Random isotopes in a harmonic triangular superlattice: the zero-point energy

Atoms of mass 1 on the infinite triangular superlattice (a triangular lattice with A on one of its three sublattices and B on the others) have one displacement x each. An A site (1/3 of all) has 6 AB bonds, and a B site has 3 AB bonds and 3 BB bonds. A bond costs ½K(x_i − x_j)², with K = 1 (AB) and 2 (BB), and each site has a tether x². Independently, with probability 1/2, each B atom has its mass multiplied by 9.
Bound the quantum ground-state energy per atom, e, with ħ = 1.

Bounds and ranges, including those in percent, are rounded outwards (lower ends down, upper ends up). Gaps and other percentages come from the printed bounds.

Let ξ = 1 or 1/9 be the factor on a B atom's inverse mass, so that ξ_k = ⟨ξᵏ⟩ = 5/9, 41/81, 365/729, 3281/6561. With D the force-constant matrix in mass-weighted coordinates, e = ½ tr √D per atom. This is 1.54869 to 1.54870 if every ξ = 1, and 0.82841 to 0.82842 if every ξ = 1/9. It is jointly concave in the ξ's and, as a trace norm, jointly convex in their square roots. By Jensen's inequality, the uniform crystal with ξ = 5/9 gives e ≤ 1.2730, and that with ξ = 4/9 = ⟨√ξ⟩² gives e ≥ 1.1878. With Φ the force constants, D has the spectrum of D′ = √Φ M⁻¹ √Φ, which is linear in the ξ's. Raising one ξ lowers D′^(−1/2), and with it the slope of e in any other, so e is also concave in the probability. Two pure domains thus give e ≥ 1/2 × 1.54869 + 1/2 × 0.82841 ≥ 1.1885.

At most μ₀ = 1 mode per atom can have ω > 0. The moments μ_k = tr Dᵏ per atom are sums over closed walks on the atoms. Staying has the weight 8/m on A and 11/m on B, and stepping along a bond −K/m. Using one B atom j times brings a factor ξ_j:
μ₁ = 8/3 + (22/3)ξ₁ = 182/27
μ₂ = 64/3 + 4ξ₁ + (242/3)ξ₂ + 8ξ₁² = 16246/243
μ₃ = 512/3 + 48ξ₁ + 66ξ₂ − 24ξ₁² + (2662/3)ξ₃ + 264ξ₁ξ₂ = 1622420/2187
μ₄ = 4096/3 + 512ξ₁ + 716ξ₂ − 228ξ₁² + 968ξ₃ − 608ξ₁ξ₂ + 64ξ₁³ + (29282/3)ξ₄ + 3872ξ₁ξ₃ + 1968ξ₂² + 128ξ₁²ξ₂ ≈ 8748.819

Now 2e sums ω over the modes, and μ_k sums ω²ᵏ. By Hölder's inequality, e ≤ ½√(μ₀μ₁) ≤ 1.2982 and e ≥ ½√(μ₁³/μ₂) ≥ 1.0701. Polynomials that are nonnegative for ω ≥ 0 and have no odd power beyond ω, summed over the modes, do better:
(ω − 1.5)²(ω − 3.5)²(ω² + 10ω + 30.25) = ω⁶ − 34.25ω⁴ + 576.4375ω² − 1312.5ω + 833.765625 ≥ 0, so 2625e ≤ 833.765625μ₀ + 576.4375μ₁ − 34.25μ₂ + μ₃, or e ≤ 1.2082.
ω(ω − 3)⁴(ω³ + 12ω² + 52.2ω + 86.4) = ω⁸ − 37.8ω⁶ + 567ω⁴ − 5103ω² + 6998.4ω ≥ 0, so 13996.8e ≥ 5103μ₁ − 567μ₂ + 37.8μ₃ − μ₄, or e ≥ 1.1276.

Such polynomials with n double roots need the moments up to μ_2n, and the best roots are Gauss nodes. The moments are exact, from an expansion in the fluctuations of ξ with the listed number of terms.
n | μ_2n/μ_(2n−1) | terms | e ≥ | e ≤ | gap/upper bound | seconds from n − 1 to n
2 | 11.8 | 526 | 1.135 | 1.208 | 6.0% | 0.005
3 | 12.8 | 2851 | 1.1694 | 1.1928 | 2.0% | 0.009
4 | 13.4 | 13753 | 1.1846 | 1.1910 | 0.54% | 0.03
5 | 13.8 | 62894 | 1.18758 | 1.19056 | 0.25% | 0.1
6 | 14.1 | 277136 | 1.18868 | 1.19033 | 0.14% | 0.7
7 | 14.4 | 1200513 | 1.18940 | 1.19022 | 0.069% | 4
In all, 1.18940 ≤ e ≤ 1.19022.

The random mixture lies 0.07% to 0.15% above two pure domains, so zero-point motion strictly favours demixing. At other probabilities, with n = 6 or the domains for the lower bound:
probability | μ₁ | μ₂ | e ≥ | e ≤ | excess over domains
0.1 | 1262/135 | 104.32 | 1.47675 | 1.47730 | 0.005% to 0.044%
0.25 | 226/27 | 21878/243 | 1.36914 | 1.36994 | 0.03% to 0.10%
0.75 | 46/9 | 3602/81 | 1.00848 (domains) | 1.00981 | at most 0.14%
0.9 | 62/15 | 21206/675 | 0.90043 (domains) | 0.90113 | at most 0.077%